Thermal correlation of the spin-½ transverse-field Ising antiferromagnet on the chain at T = 4

The infinite chain has a site at each integer. Bonds join sites that differ by 1. Each site has Pauli matrices X, Y, Z, and H is the sum of XᵢXⱼ over bonds and −2 Zᵢ over sites. Bound ⟨X₁X₂⟩, where spin 1 is on the site at 0 and spin 2 is on the site at 1, in any equilibrium state at temperature T = 4 that has all of H's symmetries.

Bounds are rounded outwards (lower ones down, upper ones up), unless marked "about". Gaps come from the printed numbers.

In equilibrium no local operator a can lower the free energy, which gives the energy–entropy balance ⟨a†[H,a]⟩/T ≥ ⟨a†a⟩ ln(⟨a†a⟩/⟨aa†⟩). The right side is convex, and so at least its tangent (1 + t)⟨a†a⟩ − c⟨aa†⟩ whenever c ≥ eᵗ.

Let spins 3 and 4 be those at positions −1 and 2. Then [H, X₁] = −4iY₁ and [H, Z₁] = −2iY₁X₂ − 2iY₁X₃, and so on. Symmetry, with complex conjugation, reduces the averages needed below to m₁ = ⟨X₁X₂⟩, m₂ = ⟨Z₁Z₂⟩, m₃ = ⟨Z₁⟩, m₄ = ⟨Y₁Y₂⟩, m₅ = ⟨Z₁X₂X₃⟩, m₆ = ⟨X₂X₃⟩ and m₇ = ⟨X₁X₂Z₃⟩. Each inequality is scaled to whole numbers.

For a lower bound:
a = Z₂ − X₁X₂ + Z₁ has ⟨a†a⟩ = 3 + 2m₂, ⟨aa†⟩ = 3 + 2m₂ and ⟨a†[H,a]⟩ = 4m₃ − 4m₄ − 4m₅, and with t = 0, c = 1 gives m₃ − m₄ − m₅ ≥ 0.
a = X₁X₂ + Y₁Y₂ − Z₁Z₂ has ⟨a†a⟩ = 3 + 2m₁ − 2m₂ + 2m₄, ⟨aa†⟩ = 3 + 2m₁ − 2m₂ + 2m₄ and ⟨a†[H,a]⟩ = −8m₁ − 8m₆, and with t = 0, c = 1 gives −m₁ − m₆ ≥ 0.
a = Z₂ − iX₁Y₂ + iY₁X₂ − Z₁ has ⟨a†a⟩ = 4 − 4m₁ − 4m₂ − 4m₄, ⟨aa†⟩ = 4 + 4m₁ − 4m₂ + 4m₄ and ⟨a†[H,a]⟩ = 8 − 16m₁ − 8m₂ − 8m₄ + 8m₆, and with t = 1, c = 11/4 gives 5 + 15m₁ − 5m₂ + 17m₄ + 2m₆ ≥ 0.
a = X₁X₂ − iX₁Y₂ − iY₁X₂ − Y₁Y₂ has ⟨a†a⟩ = 4 + 4m₂ + 8m₃, ⟨aa†⟩ = 4 + 4m₂ − 8m₃ and ⟨a†[H,a]⟩ = 32 − 12m₁ + 32m₂ + 64m₃ + 4m₄ − 8m₇, and with t = 2, c = 15/2 gives 26 − 3m₁ + 26m₂ − 68m₃ + m₄ − 2m₇ ≥ 0.
Stationarity, ⟨[H, X₁Y₂]⟩ = 0, gives 2m₁ + m₃ − 2m₄ + m₅ = 0.
Added with weights 34, 12, 6, 1, 34, these make 56 + 143m₁ − 4m₂ + m₄ − 2m₇ ≥ 0. As no m exceeds 1 in size, m₁ ≥ −63/143, about −0.441.

For an upper bound:
a = Z₂ has ⟨a†a⟩ = 1, ⟨aa†⟩ = 1 and ⟨a†[H,a]⟩ = −4m₁, and with t = 0, c = 1 gives −m₁ ≥ 0.
So m₁ ≤ 0.

Imposing this for every a on k connected sites, at 12 equally spaced t up to ±1.375, with stationarity and positive density matrices on k + 1 sites, is a semidefinite program. Gaps are relative to the size of a 14-site cluster's uncertified −0.21.
k | shapes of k sites | unknown averages | m₁ ≥ | m₁ ≤ | gap | time
1 | 1 | 4 | −0.965 | 0.006 | 462% | 0.09 s
2 | 1 | 12 | −0.321 | −0.133 | 90% | 0.1 s
3 | 1 | 37 | −0.250 | −0.185 | 31% | 0.9 s
4 | 1 | 123 | −0.226 | −0.200 | 12% | 29 s

At k = 3, the range is [−0.724, 0.724] without the balance inequalities, [−0.393, −0.184] with only the negative t, [−0.252, −0.144] with only the positive t, and [−0.258, −0.179] with four t up to ±1.125. Leaving out stationarity gives [−0.276, −0.160]. At other temperatures, with the t spaced to suit, it is [−0.065, −0.059] at T = 16, [−0.130, −0.111] at T = 8, [−0.379, −0.237] at T = 2 and [−0.398, −0.234] at T = 1.